Stability against breakup of a negative biexciton with hole mass 5 and electron masses 5, 2 and 1

Five point charges move in continuous three-dimensional space, with H = Σ pᵢ²/2mᵢ + Σᵢ<ⱼ qᵢqⱼ/rᵢⱼ and ħ = 1. Particles 1 to 5 have charges +1, +1, −1, −1, −1 and masses 5, 5, 5, 2, 1. E is the bottom of the spectrum, at zero total momentum, with identical particles symmetric in space. Labels such as 13 name groups of particles. Is there a bound state, and by how much?

All bounds are rounded outwards (lower ones down, upper ones up). Percentages come from the printed numbers and, except the first trial function's, are rounded down.

By the HVZ theorem the continuum starts at the lowest breakup into two fragments. A trial energy proves binding only against lower bounds on those. A fragment with no attraction counts as 0, and a pair with attraction −g/r and ν = 1/mᵢ + 1/mⱼ has −g²/(2ν). Triples are bounded below by a verified local energy (Barta) or by their pairs, and quadruples by a splitting into triples. Upper bounds come from Gaussians or from their own breakups. Rounded outwards:
13, 23: g = 1, ν = 0.4, energy −1.25
14, 24: g = 1, ν = 0.7, energy [−0.71429, −0.71428]
15, 25: g = 1, ν = 1.2, energy [−0.41667, −0.41666]
123: [−1.32187, −1.31002], at least 4.8% below its pair 13
124: [−0.76365, −0.75921], at least 6.2% below its pair 14
125: [−0.45247, −0.45077], at least 8.1% below its pair 15
134, 234: [−1.25175, −1.25000], not shown to be below its pair 13
135, 235: [−1.25171, −1.25000], not shown to be below its pair 13
145, 245: [−0.71565, −0.71428], not shown to be below its pair 14
1234: [−2.28138, −2.03260]
1235: [−1.94810, −1.73133]
1245: [−1.35520, −1.18434]
1345, 2345: [−1.25376, −1.25000]

The breakups, up to symmetry, are:
fragments | their charges | energy
1234 + 5 | 0, −1 | [−2.28138, −2.03260]
145 + 23 | −1, 0 | [−1.96565, −1.96428]
135 + 24 | −1, 0 | [−1.96600, −1.96428]
1235 + 4 | 0, −1 | [−1.94810, −1.73133]
134 + 25 | −1, 0 | [−1.66842, −1.66666]
123 + 45 | +1, −2 | [−1.32187, −1.31002]
1345 + 2 | −2, +1 | [−1.25376, −1.25000]
1245 + 3 | 0, −1 | [−1.35520, −1.18434]
124 + 35 | +1, −2 | [−0.76365, −0.75921]
125 + 34 | +1, −2 | [−0.45247, −0.45077]
345 + 12 | −3, +2 | 0
The lowest is 1234 + 5.

A first trial function is exp(−Σ aᵢⱼrᵢⱼ²), with a₁₃ = a₂₃ = 0.79, a₁₄ = a₂₄ = 0.24, a₁₅ = a₂₅ = 0.0013 and the rest zero. Its kinetic energy is (3/2)Σaν ≈ (3/2)(2 × 0.79 × 0.4 + 2 × 0.24 × 0.7 + 2 × 0.0013 × 1.2) ≈ 1.457. Each ⟨1/r⟩ is √(8/(πΩ)), where Ω is the pair's resistance in a network of conductances aᵢⱼ: Ω₁₂ = 1.939, Ω₁₃ = Ω₂₃ = 1.118, Ω₁₄ = Ω₂₄ = 2.568, Ω₁₅ = Ω₂₅ = 385.1, Ω₃₄ = 2.716, Ω₃₅ = 385.2, Ω₄₅ = 386.7. The potential energy is 1.146 − 2 × 1.509 − 2 × 0.9958 − 2 × 0.08132 + 0.9683 + 0.08131 + 0.08115 ≈ −2.895. The total, about −1.438, is 37% short of −2.28138.

Sums of such Gaussians, symmetrized and with every aᵢⱼ locally optimized as a random search adds terms, under a growing cap on their widths, give in ball arithmetic the upper bounds U. Margins are relative, and rounded down.
Gaussians | U | margin below −2.28138 | below −2.03260 (no proof) | seconds
1 | −1.668 | −26.9% | −18.0% | 0.09
4 | −1.935 | −15.2% | −4.81% | 0.5
12 | −2.011 | −11.9% | −1.07% | 1.4
35 | −2.03007 | −11.1% | −0.125% | 2.7
100 | −2.03253 | −11.0% | −0.00345% | 5.8
300 | −2.03274 | −10.9% | 0.00688% | 25

The best U is 1.4×10⁻⁴ below the fragments' own upper bound, but two upper bounds prove nothing. Binding stays unproved until 1234 + 5 can be shown to lie above −2.03274. A separate splitting of H into triples gives E ≥ −2.8141, so the binding energy is at most 0.782.

In the last trial state (⟨1/r⟩ is rounded so as to raise the energy, and ⟨r⟩ is uncertified):
pairs | qᵢqⱼ | ⟨1/r⟩ | ⟨r⟩ | ⟨r⟩ of the pair alone
12 | +1 | 0.91088 | 1.45 | –
13, 23 | −1 | 1.7645 | 0.996 | 0.600
14, 24 | −1 | 1.1374 | 1.34 | 1.05
15, 25 | −1 | 0.0059960 | 212 | 1.80
34 | +1 | 0.82761 | 1.61 | –
35 | +1 | 0.0059961 | 212 | –
45 | +1 | 0.0059960 | 212 | –